Bounds on the magnetization curve of the spin-1/2 Heisenberg antiferromagnet on the square-hexagon-dodecagon lattice, J = (1, 1, 1/2)

Spins 1/2 sit on the infinite square-hexagon-dodecagon lattice (4.6.12). Its 2D cell has twelve sites (A1 to A12), and A10(−1,1) is A10 shifted by (−1,1) cells. Each cell's 18 bonds form three symmetry classes:
class 1, J₁ = 1: A1–A4, A2–A3, A5–A6, A7–A9, A8–A11, A10–A12 (making dimers)
class 2, J₂ = 1: A1–A2, A3–A4, A5–A11, A6–A8, A7–A10, A9–A12 (making dimers)
class 3, J₃ = 1/2: A1–A5, A2–A10(−1,1), A3–A8(0,1), A4–A9, A6–A7, A11–A12(−1,0) (making dimers)
H = Σ J Sᵢ·Sⱼ − h Σ Sᶻᵢ counts each bond once, with ħ = 1. Bound the ground-state energy per site e at every h ≥ 0, and the field h* at which all spins become polarized.

Decimal bounds and ranges are rounded outwards (lower ends down, upper ends up). Gaps come from the rounded bounds.

Let c₁, c₂, c₃ be the mean of ⟨S·S⟩ over each class, and m that of ⟨Sᶻ⟩. Then e = (1/2)c₁ + (1/2)c₂ + (1/4)c₃ − hm. A piece with total spin T has Tᶻ ≤ T, so any rising line under its levels, plotted against T, is an operator inequality in Tᶻ. Averaged over the piece's symmetry copies, it holds for these means in any state. S₁, S₂, … are a piece's spins as listed, and a sum of spins shares its letter with its quantum number.

The bond A1–A4 has levels −3/4, 1/4 at T = 0, 1, so c₁ ≥ max[−3/4, 2m − 3/4].
The bond A1–A2 likewise gives c₂ ≥ max[−3/4, 2m − 3/4].
The bond A1–A5 likewise gives c₃ ≥ max[−3/4, 2m − 3/4].
(a) On the square {A1, A3, A2, A4} (opposite corners first), K = S₁+S₂, L = S₃+S₄ and T = K+L give K·L = (1/2)T(T+1) − (1/2)L(L+1) − (1/2)K(K+1). Its lowest level for each T is −2, −1, 1 at T = 0, 1, 2, and Tᶻ averages to 4m. So
  2c₁ + 2c₂ ≥ max[−2, 4m − 2, 8m − 3].
(b) On the three-arm star {A1, A2, A4, A5}, K = S₂+S₃+S₄ and T = S₁+K give S₁·K = (1/2)T(T+1) − (1/2)K(K+1) − 3/8. Its lowest level for each T is −3/4, −5/4, 3/4 at T = 0, 1, 2, and Tᶻ averages to 4m. So
  c₁ + c₂ + c₃ ≥ max[−5/4, 8m − 13/4].

Minimizing e under these, with c₁ ≤ 1/4, c₂ ≤ 1/4, c₃ ≤ 1/4 and |m| ≤ 1/2, gives a broken line:
h | optimal c₁, c₂, c₃ | optimal m | e ≥
0 to 1/2 | −1/4, −3/4, −1/4 | 0 | −9/16
1/2 to 3/2 | −1/4, −1/2, −1/2 | 1/8 | −1/2 − (1/8)h
3/2 to 5/2 | −1/4, −1/4, −1/4 | 1/4 | −5/16 − (1/4)h
above 5/2 | 1/4, 1/4, 1/4 | 1/2 | 5/16 − (1/2)h
As e is concave in h, and its slope is at least −1/2, only the corners need proof, each by a positive combination of the inequalities:
  h = 0: e = (1/4)(c₁ + c₂) + (1/4)(c₁ + c₂ + c₃) ≥ −1/4 − 5/16 = −9/16
  h = 1/2: e = (1/4)(c₁ + c₂ − 2m) + (1/4)(c₁ + c₂ + c₃) ≥ −1/4 − 5/16 = −9/16
  h = 3/2: e = (1/4)(c₃ − 2m) + (1/2)(c₁ + c₂ − 2m) ≥ −3/16 − 1/2 = −11/16
  h = 5/2: e = (1/2)(c₁ − 2m) + (1/2)(c₂ − 2m) + (1/4)(c₃ − 2m) ≥ −3/8 − 3/8 − 3/16 = −15/16

Trial states give upper bounds. In the cone state the spins have azimuth 0° at A1, 180° at A2, 0° at A3, 180° at A4, 180° at A5, 0° at A6, 180° at A7, 180° at A8, 0° at A9, 0° at A10, 0° at A11, 180° at A12 in every cell, and one polar angle θ. So e ≤ −(5/16) sin²θ + (5/16) cos²θ − (1/2)h cos θ, which is least at cos θ = (2/5)h, up to 1.
State 1 has each class-1 bond at its lowest level with T = Tᶻ = 0: c₁ = −3/4, c₂ = 0, c₃ = 0 and m = 0, so e ≤ −3/8.
State 2 has all spins up: c₁ = 1/4, c₂ = 1/4, c₃ = 1/4 and m = 1/2, so e ≤ 5/16 − (1/2)h.

The pieces are added one at a time below. Gaps are relative to 0.375, the size of the trial energy at h = 0. The last column is what the inequalities allow once e is at most the trial energy, before that is rounded.
h | e ≥ from bonds | with (a) | with (b) | e ≤ | gap | m over its saturated value
0 | −0.938 | −0.688 | −0.563 | −0.375 (state 1) | 50% | ≤ 0.42
0.5 | −0.938 | −0.688 | −0.563 | −0.375 (state 1) | 50% | ≤ 0.57
1 | −0.938 | −0.688 | −0.625 | −0.412 (cone) | 57% | ≤ 0.70
1.5 | −0.938 | −0.688 | −0.688 | −0.537 (cone) | 40% | ≤ 0.80
2 | −0.938 | −0.813 | −0.813 | −0.712 (cone) | 27% | 0.20 to 0.90

Above h = 5/2 the lower bound equals the polarized state's energy, so h* ≤ 5/2 = 2.5. The cone is lower than that state up to h = 5/2. So h* = 5/2 exactly.